Weighted clusters for the spin-1/2 Heisenberg model on a bond-depleted checkerboard lattice, J = (1, 1, 1)

Spins 1/2 sit on an infinite checkerboard lattice with 1/6 of its bonds removed. Its 2D cell has four sites (A1 to A4), and A2(0,1) is A2 shifted by (0,1) cells. Each cell's ten bonds form three symmetry classes:
class 1, J₁ = 1: A1–A2(0,1), A1–A3(1,0), A2–A4(1,0), A3–A4(0,1) (making squares)
class 2, J₂ = 1: A1–A2, A1–A3, A2–A4, A3–A4 (making squares)
class 3, J₃ = 1: A1–A4, A2–A3 (making dimers)
H = Σ J Sᵢ·Sⱼ counts each bond once, with ħ = 1. Bound the ground-state energy per site, e.

Bounds are rounded outwards (lower ones down, upper ones up). Unless stated otherwise, gaps and percentages come from the printed numbers.

Let c₁, c₂, c₃ be the means of ⟨S·S⟩ over each class. Then e = c₁ + c₂ + 0.5 c₃. Adding angular momenta shows 2c₁ + 2c₂ + c₃ ≥ −7/4 on a five-arm star (A1, A2, A3, A4, A2(0,1), A3(1,0)). Multiplying by 0.5 gives e ≥ −0.8750.

Any state bounds e from above. These repeat a unit along the given cell vectors, perhaps with commuting or disjoint gates on top, so that interval arithmetic can evaluate them on the infinite lattice.
optimized unit | repeated by | e ≤
four unentangled spins | (1,0) (0,1) | −0.375 + 10⁻⁶
four spins with 10 commuting gates exp(−iθSᶻSᶻ), one a bond, in local axes | (1,0) (0,1) | −0.5369
one 16-site cluster | (2,0) (0,2) | −0.5218
one 16-site cluster joined by three 4-site gates | (2,0) (0,2) | −0.5782

For Anderson's cluster bound, spread one cell's total couplings, 4 for c₁, 4 for c₂ and 2 for c₃, over the matching terms in a cluster, to make an operator W. Averaged over its symmetry copies, ⟨W⟩ = 4e in the ground state, so e ≥ λ/4 for its lowest eigenvalue λ. The weights can be tuned, and other terms added with weights that cancel over equivalent places, since neither changes that average. These are six of 50 clusters tried with tuned weights, each the best trade-off of bound and simplicity in its size range, except IV, picked as a weaker contrast:
I, A1 with its five neighbours: A1, A4, A2, A3, A2(0,1), A3(1,0)
II, a class-2 bond with its six neighbours: A1, A2, A3, A4, A3(1,0), A4(1,0), A1(0,−1), A2(0,1)
III, A1 with its five neighbours and five further sites: A1, A4, A2(0,1), A3(1,0), A4(1,1), A2, A3, A4(1,0), A4(0,1), A1(−1,0), A1(0,−1)
IV, a class-1 square with eight of its twelve neighbours: A1, A2(0,1), A4(1,1), A3(1,0), A2, A3, A1(1,0), A1(0,1), A4(1,0), A4(0,1), A2(1,1), A3(1,1)
V, A1 with its five neighbours and seven further sites: A1, A4, A2(0,1), A3(1,0), A4(1,1), A2, A3, A4(1,0), A4(0,1), A1(−1,0), A1(0,−1), A2(−1,0), A3(0,−1)
VI, a tetrahedron with its eight neighbours and four further sites: A1, A2, A3, A4, A1(−1,0), A1(0,−1), A2(−1,0), A2(0,1), A3(1,0), A3(0,−1), A4(1,0), A4(0,1), A1(−1,−1), A2(−1,1), A3(1,−1), A4(1,1)

The table has certified lower bounds on e, with the number of free weights in brackets. The gap is from a row's best bound to the best trial state's energy, relative to that energy's magnitude, 0.5782.
cluster | sites | bonds by class | equal weights | tuned weights | added pair terms | added four-site terms | gap | seconds
I | 6 | 2+4+2 | −0.7286 | −0.6684 (2) | none free | none free | 16% | <0.1
II | 8 | 4+5+2 | −0.7815 | −0.6642 (4) | −0.6632 (7) | −0.6612 (27) | 14% | 0.2
III | 11 | 8+6+2 | −0.7671 | −0.6510 (6) | −0.6465 (18) | not run | 12% | 0.5
IV | 12 | 8+8+4 | −0.7794 | −0.7598 (1) | none free | none free | 31% | 0.3
V | 13 | 10+8+2 | −0.8324 | −0.6474 (8) | −0.6369 (29) | not run | 10% | 3
VI | 16 | 16+8+2 | −0.8582 | −0.6458 (2) | −0.6355 (6) | not run | 9.9% | 22
On VI, tuned weights close 76% of the gap from −0.8582 and added pair terms 3.7%. The 11 sites of III beat the 12 of IV by 0.1133.

Number the sites of V from 1 to 13. Each row's terms share its weight evenly.
for | terms | equal weight | mean in a ground state of that W | tuned weight
c₁ | 1–3, 1–4 | 0.8 | −0.149 | 1.29
c₁ | 2–12, 2–13 | 0.8 | −0.130 | 0.84
c₁ | 3–5, 4–5 | 0.8 | −0.339 | 0.15
c₁ | 6–8, 7–9 | 0.8 | −0.108 | 0.86
c₁ | 6–11, 7–10 | 0.8 | −0.129 | 0.86
c₂ | 1–6, 1–7 | 1 | −0.001 | 2.06
c₂ | 2–6, 2–7 | 1 | −0.001 | 1.84
c₂ | 3–9, 4–8 | 1 | −0.584 | 0.14
c₂ | 10–12, 11–13 | 1 | −0.707 | −0.04
c₃ | 1–2 | 1 | −0.670 | 1.06
c₃ | 6–7 | 1 | −0.683 | 0.94
Equal weights let c₂ be −0.707 on 10–12 but −0.001 on the equivalent 1–6. Tuning gives these two terms the weights −0.020 and 1.0, and both means become −0.164 in a mixture of the tuned W's lowest states. For total Sᶻ = 1/2, 3/2, 5/2, 7/2, 9/2, W's lowest levels are −2.5898, −2.5702, −2.4150, −2.0598, −1.6435, and no other sector goes below the least of them. With these rounded weights, interval Cholesky factorization proves W ≥ −2.5898, so e ≥ −0.6475. The table's −0.6474 comes from a separate certificate, with the weights tuned to seven decimals.

That optimum still tells apart operators that the lattice makes equivalent. Added terms equalize the sets (a), (b) and (c) in turn, each the best of up to four tried, using eight of the 21 further free weights.
set | added terms | mean just before its turn | weight
(a) | S·S on 3–8, 4–9 | −0.123 | 0.04
(a) | S·S on 3–10, 4–11 | −0.122 | 0.04
(a) | S·S on 5–6, 5–7 | −0.082 | −0.03
(a) | S·S on 8–13, 9–12 | −0.172 | −0.03
(a) | S·S on 10–13, 11–12 | −0.184 | −0.02
(b) | S·S on 1–5 | 0.208 | −1.21
(b) | S·S on 3–4 | 0.247 | 0.35
(b) | S·S on 8–11, 9–10 | 0.247 | 0.5
(b) | S·S on 12–13 | 0.247 | 0.36
(c) | S·S on 3–11, 4–10 | −0.061 | 0.04
(c) | S·S on 8–12, 9–13 | −0.137 | −0.04
The eleven earlier weights are now 1.19, 1.18, −0.15, 0.89, 0.89, 1.96, 1.98, 0.07, −0.01, 1.13, 0.87. With this rounding, W ≥ −2.5561, so e ≥ −0.6391, a gain of 0.0084. With unrounded weights, the three steps bring 18%, 77% and 5% of the gain. The table's −0.6369 comes from a separate certificate, with all 29 free weights tuned to seven decimals.

The best lower bound is the table's entry for VI with added pair terms, whose certificate isn't printed. So −0.6355 ≤ e ≤ −0.5782, which is 0.2032 to 0.2605 below the unentangled state's −0.375. Diagonalizing 20 sites with periods (2,−1) (1,2) gives an uncertified −0.5994.
uncertified mean | optimum of cluster VI | best trial state | difference × coefficient in e
c₁ | −0.4220 | −0.4036 | 0.0184
c₂ | −0.1392 | −0.2078 | −0.0686
c₃ | −0.1484 | 0.0663 | 0.1074
The last column adds up to 0.0572, which differs from cluster VI's gap of 0.0573 owing to rounding.

Retuning cluster V, without added terms, at other values of J₃ gives these bounds, beside its uncertified means:
J₃ | e ≥ | c₁ | c₂ | c₃
0.25 | −0.6924 | −0.37 | −0.35 | 0.20
0.5 | −0.6693 | −0.38 | −0.33 | 0.17
0.75 | −0.6512 | −0.40 | −0.29 | 0.11
1.25 | −0.6869 | −0.38 | −0.05 | −0.41
1.5 | −0.7451 | −0.34 | −0.02 | −0.51
2 | −0.8881 | −0.27 | −0.005 | −0.61
Used as a trial state at another J₃, the original ground state has energy e + (0.5 c₃)(J₃ − 1), which can't be below that row's bound. Since e ≤ −0.5782, J₃ = 2 gives c₃ ≥ (−0.8881 + 0.5782)/0.5 ≥ −0.620.